Two qubits with Heisenberg exchange, and one mode with anisotropic coupling

With Pauli matrices X, Y, Z and an untruncated oscillator a, in units of a's quantum,
H = 0.25(Z₁ + Z₂) − 0.25(X₁X₂ + Y₁Y₂ + Z₁Z₂) + a†a + [(X₁ − X₂ + 0.5i(Y₁ − Y₂))a† + h.c.].
Bound the ground energy E from below, by sums of squares and by constraints on the ground state's moments.

Bounds are rounded outwards (lower ones down, upper ones up). Gaps and percentages come from the printed numbers, unless stated otherwise.

H is real and commutes with Z₁Z₂(−1)^(a†a) and the relabelling (2 → 1, 1 → 2, a → −a). A Ritz state with up to 20 quanta gives E ≤ −3.87852, which is S ≈ 3.13 below the uncoupled level at −0.750. Dropping the square A†A with A = X₁ − X₂ + 0.5i(Y₁ − Y₂) + a leaves −2.5 + 1.25(Z₁ + Z₂) + 1.75X₁X₂ + 0.25(Y₁Y₂ − Z₁Z₂), so E ≥ −5.6655, a gap of 0.57 S.

Any other squares A†A may be dropped too, if what remains acts on the qubits alone. Letting A combine a, a† and qubit operators of the same symmetry gives −4.1774, closing 83% of that gap. Further terms in A, the best pair first, with the runners-up in brackets:
Z₁Z₂a and Z₁Z₂a†: −4.1587, 84% closed (in their place, the pair with Y₁Y₂a would reach about −4.1615 and that with X₁X₂a −4.1638).
(Z₁a + Z₂a) and (Z₁a† + Z₂a†): −3.9745, 95% closed (in their place, the pair with X₁X₂a would reach about −4.1560 and that with Y₁Y₂a −4.1560).
X₁X₂a and X₁X₂a†: −3.8944, 99% closed (in their place, the pair with Y₁Y₂a would reach about −3.8944 and that with (i(X₁Y₂a + Y₁X₂a)) −3.8944).

Pruned and rounded, such a certificate is H = R + Σ Qᵢⱼvᵢ†vⱼ, with Q positive semidefinite and given by its lower triangle:
v = (X₁ − X₂, i(Y₁ − Y₂), X₁Z₂ − Z₁X₂, i(Y₁Z₂ − Z₁Y₂), a, Z₁a + Z₂a, Z₁a† + Z₂a†, Z₁Z₂a, Z₁Z₂a†),
Q = [0.289; 0.079, 0.204; −0.017, −0.096, 0.497; −0.06, 0.081, −0.186, 0.484; 0.304, 0.095, −0.042, −0.077, 0.325; 0.026, 0.095, 0.093, 0.02, 0.027, 0.091; 0.004, −0.037, 0.081, −0.057, 0, 0, 0.018; −0.077, −0.05, 0.09, 0.311, −0.109, 0.019, 0, 0.332; −0.01, 0.099, −0.216, 0.153, 0, 0, −0.046, 0, 0.125].
Expanding reproduces H's terms with oscillators, here up to adjoints and relabelling:
X₁a: 0.304 + 0.095 − 0.037 + 0.093 + 0.081 + 0.311 + 0.153 = 1
iY₁a: −0.026 + 0.004 − 0.095 − 0.09 − 0.216 − 0.02 − 0.057 = −0.5
a†a: 0.325 + 2·0.091 + 2·0.018 + 0.332 + 0.125 = 1
X₁Z₂a: 0.026 + 0.004 − 0.05 + 0.099 − 0.042 + 0.02 − 0.057 = 0
iY₁Z₂a: 0.077 − 0.01 − 0.095 − 0.037 − 0.093 + 0.081 + 0.077 = 0
Z₁a†a: 2·0.027 + 2·0.019 − 2·0.046 = 0
Z₁Z₂a†a: −2·0.109 + 2·0.091 + 2·0.018 = 0
What remains is R = −3.109 + 0.912(X₁X₂ + Y₁Y₂) − 0.91Z₁Z₂, whose lowest eigenvalue gives E ≥ −4.023. This short version closes 92% of the first gap.

Allowing every A that is linear in the oscillator is the same as minimizing ⟨H⟩ over moments of degree 2 with all ⟨A†A⟩ ≥ 0, and gives −3.8944. An eigenstate also has ⟨[H, O]⟩ = 0, which that optimum violates. Of the most violated cases, these four gain most, with shares from unrounded bounds:
[H, X₁Z₂a] = −Z₂ + 0.5(X₁X₂ + Z₁Z₂) + iX₁Y₂ − 0.5i(Y₁a − Y₂a) − X₁Z₂a + 0.5iY₁Z₂a − X₁X₂a² + X₁X₂a†a − Z₁Z₂a² + Z₁Z₂a†a + 2i(X₁Y₂a² + X₁Y₂a†a) has the mean −0.27. Imposed alone, it closes 1.2% of what is left.
[H, X₁a] = −1 + 0.5Z₁ + X₁X₂ + 0.5iX₁Y₂ − X₁a + 0.5iY₁a − 0.5i(Y₁Z₂a − Z₁Y₂a) − Z₁a² + Z₁a†a has the mean 0.14. Imposed alone, it closes under 1% of what is left.
[H, iY₁a] = 0.5 − Z₁ + iY₁X₂ − 0.5Y₁Y₂ + 0.5X₁a − iY₁a − 0.5(X₁Z₂a − Z₁X₂a) − 2(Z₁a² + Z₁a†a) has the mean 0.30. Imposed alone, it closes under 1% of what is left.
[H, iY₁Z₂a] = 0.5Z₂ + 0.5iY₁X₂ − Y₁Y₂ − Z₁Z₂ − 0.5(X₁a − X₂a) + 0.5X₁Z₂a − iY₁Z₂a − i(Y₁X₂a² − Y₁X₂a†a) − 2(Y₁Y₂a² + Y₁Y₂a†a + Z₁Z₂a² + Z₁Z₂a†a) has the mean −0.049. Imposed alone, it closes under 1% of what is left.
A ground state has ⟨O†[H, O]⟩ ≥ 0 as well, since O cannot lower its energy. One case limits the fourth moment:
O = a²: ⟨2(X₁a†²a − X₂a†²a) + i(Y₁a†²a − Y₂a†²a) + 2a†²a²⟩ ≤ 0.

In the table O runs over the products whose commutator fits the degree, and ⟨Oᵢ†[H, Oⱼ]⟩ is a positive matrix.
constraints | moments | lower bound | gap/S | time
degree 2: squares | 19 | −3.8944 | 0.0051 | 10 ms
and [H, O] | 19 | −3.8940 | 0.0049 | 20 ms
and O†[H, O] | 19 | −3.8940 | 0.0049 | 30 ms
degree 4: squares alone | 44 | −3.8944 | 0.0051 | 40 ms
and O†[H, O] for O = a² | 44 | −3.8940 | 0.0049 | 30 ms
and [H, O] | 44 | −3.8846 | 0.0019 | 30 ms
and O†[H, O] | 44 | −3.8830* | 0.0014 | 90 ms
*Proved, but the solver was too inaccurate to tell whether these constraints give more.
Squares of degree 4 alone gain nothing, as their quartic terms cannot cancel. The solver's residuals are bounded with the ground state's ‖aᵏψ‖ ≤ 3ᵏ, which follows from taking those powers for O. Maximizing ⟨H⟩ under the last row's constraints gives E ≤ −3.8697 with no trial state.

With ⟨H⟩ held below the Ritz bound, the sixth row encloses these moments of the equal mixture of ground states:
moment | first row's optimum (uncertified) | proved
⟨Z₁⟩ | −0.127 | [−0.14, −0.11]
⟨X₁X₂⟩ | −0.959 | [−0.97, −0.94]
⟨Y₁Y₂⟩ | 0.051 | [0.036, 0.044]
⟨Z₁Z₂⟩ | 0.092 | [0.07, 0.10]
⟨X₁a⟩ | −1.905 | [−1.94, −1.87]
⟨iY₁a⟩ | 0.093 | [0.082, 0.093]
⟨a²⟩ | 3.716 | [3.65, 3.78]
⟨a†a⟩ | 3.770 | [3.64, 3.87]